Adsorption–desorption dynamics of a lattice gas with excluded distances

Each site of an infinite chain is empty (0) or holds a particle (1). There may be no pair of particles at distance 3. A configuration's weight has a factor 2 for each pair of particles at distance 2. A particle leaves at rate 1, and an empty site fills at the rate new weight/old weight. Bound the generator's gap Δ in equilibrium.

All bounds are rounded outwards (lower ones down, upper ones up). The percentage width comes from the printed bounds, as does the factor after “at least”, which is rounded down.

Minus the generator is H = Σhᵢ, where hᵢ flips site i (the dot), and is a projector times the sum g of its two rates:
context | 0 → 1 | 1 → 0 | g
000·000 000·100 001·000 001·100 | 1 | 1 | 2
000·010 000·110 010·000 011·000 | 2 | 1 | 3
010·010 | 4 | 1 | 5
Elsewhere its value is forced.
The moves connect all fillings of 4 or more sites, so only constants are invariant.

Path coupling gives Δ ≥ κ if a one-site difference between two copies always heals faster, by κ, than it spreads. It spreads to a neighbour at the difference of that neighbour's two flip rates. The worst contexts, one for each net rate:
context | healing rate | spreading rates at offsets −3,−2,−1,1,2,3 | net
000000·000001 | 2 | 1, 1, 0, 0, 1, 0 | −1
000000·000000 | 2 | 1, 1, 0, 0, 1, 1 | −2
000000·000100 | 2 | 1, 1, 0, 0, 2, 1 | −3
000001·100010 | 2 | 2, 0, 0, 0, 0, 4 | −4
010001·100010 | 2 | 4, 0, 0, 0, 0, 4 | −6
So it fails.

On 2 free sites (in parentheses) between fixed ones, the nonzero blocks of H are
000(00,01,10,11)000: [[2,−1,−1,0], [−1,2,0,−1], [−1,0,2,−1], [0,−1,−1,2]], eigenvalues 0, 2 (×2), 4
000(00,10)001 (and 3 more with this spectrum): [[1,−1], [−1,1]], eigenvalues 0, 2
000(00,01)010 (and 9 more with this spectrum): [[2,−2], [−1,1]], eigenvalues 0, 3
000(00,01,10,11)100 (and 1 more with this spectrum): [[3,−1,−2,0], [−1,3,0,−2], [−1,0,2,−1], [0,−1,−1,2]], eigenvalues 0, 2, 3, 5
001(00,01)010 (and 3 more with this spectrum): [[4,−4], [−1,1]], eigenvalues 0, 5

On 3 free sites, the slowest blocks of H are
000(000,001,010,011,100,101,110,111)000: [[3,−1,−1,0,−1,0,0,0], [−1,4,0,−1,0,−2,0,0], [−1,0,3,−1,0,0,−1,0], [0,−1,−1,4,0,0,0,−2], [−1,0,0,0,4,−2,−1,0], [0,−1,0,0,−1,3,0,−1], [0,0,−1,0,−1,0,4,−2], [0,0,0,−1,0,−1,−1,3]], eigenvalues 0, 2 (×2), 3, 4, 5 (×2), …
000(000,010,100,110)001 (and 1 more with this spectrum): [[2,−1,−1,0], [−1,2,0,−1], [−1,0,2,−1], [0,−1,−1,2]], eigenvalues 0, 2 (×2), 4
000(000,001,100,101)010 (and 1 more with this spectrum): [[3,−2,−1,0], [−1,3,0,−2], [−1,0,5,−4], [0,−1,−1,2]], characteristic polynomial x(x − 4)(x² − 9x + 16), eigenvalues 0, (9 − √17)/2, 4, (9 + √17)/2
000(000,100)011 (and 6 more with this spectrum): [[1,−1], [−1,1]], eigenvalues 0, 2
000(000,001,010,011)100 (and 3 more with this spectrum): [[3,−1,−2,0], [−1,3,0,−2], [−1,0,2,−1], [0,−1,−1,2]], eigenvalues 0, 2, 3, 5
000(000,010)101 (and 15 more with this spectrum): [[2,−2], [−1,1]], eigenvalues 0, 3

The transfer matrix on 000, 001, 010, 011, 100, 101, 110, 111 is [[1,1,0,0,0,0,0,0], [0,0,1,1,0,0,0,0], [0,0,0,0,1,2,0,0], [0,0,0,0,0,0,1,2], [1,0,0,0,0,0,0,0], [0,0,1,0,0,0,0,0], [0,0,0,0,1,0,0,0], [0,0,0,0,0,0,1,0]]. From x⁸ − x⁷ − 2x⁶ + 2x⁵ − x⁴ − x³ − 2x² + 2x + 4 = 0 its top eigenvalue is 1.754, with left vector (1, 0.5700, 0.9275, 0.3249, 0.7545, 1.057, 0.3962, 0.3703) and right (1, 0.7545, 0.9275, 0.3962, 0.5700, 0.5286, 0.3249, 0.1852). Unrounded, these give P(0000) = 0.1581, P(0001) = 0.1193, P(0010) = 0.0836, P(0011) = 0.0357, P(0100) = 0.0836, P(0101) = 0.1550, P(0110) = 0.0167, P(0111) = 0.0190, P(1000) = 0.1193, P(1010) = 0.1550, P(1100) = 0.0357, P(1110) = 0.0190.

Upper bounds. A test function Σₓe^(ikx)uₓ gives Δ ≤ f/S, its Dirichlet form over its variance, per site. Below, [w] is 1 where the string w occurs and 0 elsewhere. For u = [0] at k = π, f sums probability × rate × |change|² over one direction of each move that contributes: (1→0) 0.329 × 1 × 1. S is the Fourier sum of the covariances at all distances, and both come from unrounded values. The best few distinct bounds from each length of string, with k the best multiple of π/2 or π/3 for each u:
u | mean | covariance at distance 0, 1, … | k | S | f | Δ ≤
[0] | 0.671 | 0.221, −0.0535, 0.0658 | π | 1.52 | 0.329 | 0.217
[01] | 0.274 | 0.199, −0.0752, 0.0798 | π | 1.538 | 0.4004 | 0.261
[11] | 0.0547 | 0.0517, 0.0160, −0.00299 | π/3 | 0.09636 | 0.1285 | 1.34
[010] | 0.239 | 0.182, −0.0569, 0.0981 | π | 1.450 | 0.3481 | 0.241
[101] | 0.155 | 0.131, −0.0240, 0.0767 | π | 0.868 | 0.531 | 0.612
[0101] | 0.155 | 0.131, −0.0240, 0.0767, −0.0240 | π | 0.868 | 0.531 | 0.612
Optimizing u on 4, 5, 6, 7, 9 sites (4, 6, 9, 18, 50 parameters, 0.05 s) gives Δ ≤ 0.186, 0.183, 0.183, 0.168, 0.167 at k = π.

Lower bounds. Let εₘ be the least nonzero level of m consecutive terms with the worst fixed boundary. Terms more than 3 apart commute, so their products are ≥ 0, and ‖h‖ ≤ 5. Squaring the block and adding its translates, as Knabe did, then gives Δ ≥ (mεₘ − 3² × 5)/(m − 3), which no length below makes positive. More flexibly, a semidefinite program makes Σᵢⱼhᵢhⱼ/(m − |i − j|) − γΣhᵢ/m + Y⊗1 − 1⊗Y ≥ 0 on the block, where Y acts on the excited states of m − 1 terms, within each class of strings that they connect. Over all translates Y cancels and only distant products are missing, so H² ≥ γH and Δ ≥ γ.
m | largest matrix | εₘ ≥ | that boundary | unknowns in Y | γ | seconds
4 | 12 | 0.9423 | 000…000 | 109 | fails (≈ −0.84) | 0.06
5 | 18 | 0.8261 | 000…000 | 341 | fails (≈ −0.81) | 0.1
6 | 27 | 0.6714 | 000…000 | 974 | fails (≈ −0.81) | 0.4
7 | 45 | 0.5754 | 000…000 | 2660 | 0.0294 | 5
8 | 75 | 0.5068 | 000…000 | 7198 | 0.0478 | 76
9 | 125 | 0.4728 | 000…000 | – | not run | 0.2

What mattered at m = 7. Each version of that inequality is limited by a worst block state (uncertified), whose products at distance 0, 1, … add up to about the best γ, in units of its energy. With Y = 0 it has 11, 11, 14, 28, 14, 11, 11% of its energy on successive terms (averaged over degenerate states), whereas Y forces equal shares.
version | % of its energy in the leading contexts | products by distance | γ
Y = 0 | 000·010: 32, 010·000: 32, 000·000: 14, 010·010: 8, the rest: 14 | 2.885, ≈0, −0.388, −3.201, ≈0, ≈0, ≈0 | none
no products beyond distance 3 | 001·100: 17, 000·000: 13, 000·100: 11, 001·000: 11, the rest: 48 | 2.690, 0.008, −0.285, −3.141 | none
full | 000·000: 17, 000·010: 14, 010·000: 14, 001·100: 13, the rest: 42 | 2.6082, 0.0028, −0.4178, −2.2473, 0.0034, 0.0039, 0.0762 | 0.0294

So 0.0478 ≤ Δ ≤ 0.167, a width of 71% of the upper bound. The level ε₉ exceeds Δ by a factor of at least 2.8.